Eleven impenetrable particles of unequal masses

Point particles of masses 3, 6, 3, 3, 3, 2, 2, 1, 1, 6 and 4 keep that order in a hard box of length 1. H = −Σ(1/mᵢ)∂ᵢ², and ψ vanishes at every contact, so this is a billiard in an 11-simplex. Bound its ground energy E, in units of π².

Bounds are rounded outwards (lower ones down, upper ones up). Percentages come from the printed bounds.

Equal masses m are free fermions with E = 506/m, and adding mass lowers E, so 253/3 ≤ E ≤ 506.

Let s₀, …, s₁₁ be the gaps. Their product φ is positive, and its local energy Hφ/φ, whose minimum is a lower bound (Barta), is 2/(3s₀s₁) + 1/(3s₁s₂) + 2/(3s₂s₃) + 2/(3s₃s₄) + 2/(3s₄s₅) + 1/(s₅s₆) + 1/(s₆s₇) + 2/(s₇s₈) + 2/(s₈s₉) + 1/(3s₉s₁₀) + 1/(2s₁₀s₁₁). Apply AM–GM with the weights (7, 3, 5, 5, 4, 6, 5, 7, 8, 2, 6)/58. The resulting monomial is least at s = (7, 10, 8, 10, 9, 10, 11, 12, 15, 10, 8, 6)/116, so π²E ≥ 8×58³/(6⁶·7¹⁴·8²⁴·9⁹·10⁴⁵·11¹¹·12²⁴·15²⁵·18³·21⁷·24⁶)^(1/58), or E ≥ 125.5.

Dropping the kinetic energy of every (k + 1)-th particle turns it into a wall that may stand anywhere. A block between walls costs e/length², and by Hölder the blocks together cost at least (Σ∛e)³. Unequal blocks are triangles and tetrahedra, certified by finite elements. Their e and all cube roots are rounded down.

k | frozen particles | blocks' masses and e | cost
1 | 1, 3, 5, 7, 9, 11 | (6) 1/6; (3) 1/3; (2) 1/2; (1) 1; (6) 1/6 | (0.550 + 0.693 + 0.793 + 1 + 0.550)³ ≥ 46.11
1 | 2, 4, 6, 8, 10 | (3) 1/3; (3) 1/3; (3) 1/3; (2) 1/2; (1) 1; (4) 1/4 | (0.693 + 0.693 + 0.693 + 0.793 + 1 + 0.629)³ ≥ 91.18
2 | 1, 4, 7, 10 | (6, 3) 1.214; (3, 2) 2.062; (1, 1) 5; (4) 1/4 | (1.066 + 1.272 + 1.709 + 0.629)³ ≥ 102.2
2 | 2, 5, 8, 11 | (3) 1/3; (3, 3) 5/3; (2, 2) 5/2; (1, 6) 2.475 | (0.693 + 1.185 + 1.357 + 1.352)³ ≥ 96.51
2 | 3, 6, 9 | (3, 6) 1.214; (3, 3) 5/3; (2, 1) 3.643; (6, 4) 1.031 | (1.066 + 1.185 + 1.538 + 1.010)³ ≥ 110.5
3 | 1, 5, 9 | (6, 3, 3) 3.752; (2, 2, 1) 9.163; (6, 4) 1.031 | (1.553 + 2.092 + 1.010)³ ≥ 100.8
3 | 2, 6, 10 | (3) 1/3; (3, 3, 3) 14/3; (2, 1, 1) 11.25; (4) 1/4 | (0.693 + 1.671 + 2.240 + 0.629)³ ≥ 143.3
3 | 3, 7, 11 | (3, 6) 1.214; (3, 3, 2) 5.427; (1, 1, 6) 8.718 | (1.066 + 1.757 + 2.058)³ ≥ 116.2
3 | 4, 8 | (3, 6, 3) 3.907; (3, 2, 2) 6.125; (1, 6, 4) 5.857 | (1.575 + 1.829 + 1.802)³ ≥ 141.0

Each particle moves in k of its k + 1 rows, so E ≥ 46.11 + 91.18 ≥ 137.2, E ≥ (102.2 + 96.51 + 110.5)/2 ≥ 154.6 and E ≥ (100.8 + 143.3 + 116.2 + 141.0)/3 ≥ 167.1. From above, try Πsᵃ, with a power a for each gap.

gap | adjacent Σ1/m | a | Σ(1/m)/(2a − 1) | mean s
s₀ | 1/3 | 5/4 | 2/9 | 3.5/47 = 0.074
s₁ | 1/3 + 1/6 = 1/2 | 5/4 | 1/3 | 3.5/47 = 0.074
s₂ | 1/6 + 1/3 = 1/2 | 5/4 | 1/3 | 3.5/47 = 0.074
s₃ | 1/3 + 1/3 = 2/3 | 3/2 | 1/3 | 4/47 = 0.085
s₄ | 1/3 + 1/3 = 2/3 | 3/2 | 1/3 | 4/47 = 0.085
s₅ | 1/3 + 1/2 = 5/6 | 3/2 | 5/12 | 4/47 = 0.085
s₆ | 1/2 + 1/2 = 1 | 3/2 | 1/2 | 4/47 = 0.085
s₇ | 1/2 + 1 = 3/2 | 7/4 | 3/5 | 4.5/47 = 0.096
s₈ | 1 + 1 = 2 | 2 | 2/3 | 5/47 = 0.106
s₉ | 1 + 1/6 = 7/6 | 7/4 | 7/15 | 4.5/47 = 0.096
s₁₀ | 1/6 + 1/4 = 5/12 | 5/4 | 5/18 | 3.5/47 = 0.074
s₁₁ | 1/4 | 1 | 1/4 | 3/47 = 0.064

With Σ(2a + 1) = 47 and the fourth column's sum, Dirichlet's integral gives π²E ≤ 46×45×(71/15)/4. A polynomial factor improves on it:

degree | terms | E ≤ | excess over 167.1 | time
0 | 1 | 248.2 | 49% | 5 ms
1 | 12 | 242.3 | 45% | 6 ms
2 | 78 | 226.9 | 36% | 10 ms
3 | 364 | 219.8 | 32% | 0.2 s

So 167.1 ≤ E ≤ 219.8, where the lower bound is that of k = 3. The last trial state has the mean gaps (0.065, 0.072, 0.073, 0.081, 0.081, 0.087, 0.092, 0.106, 0.117, 0.098, 0.069, 0.059).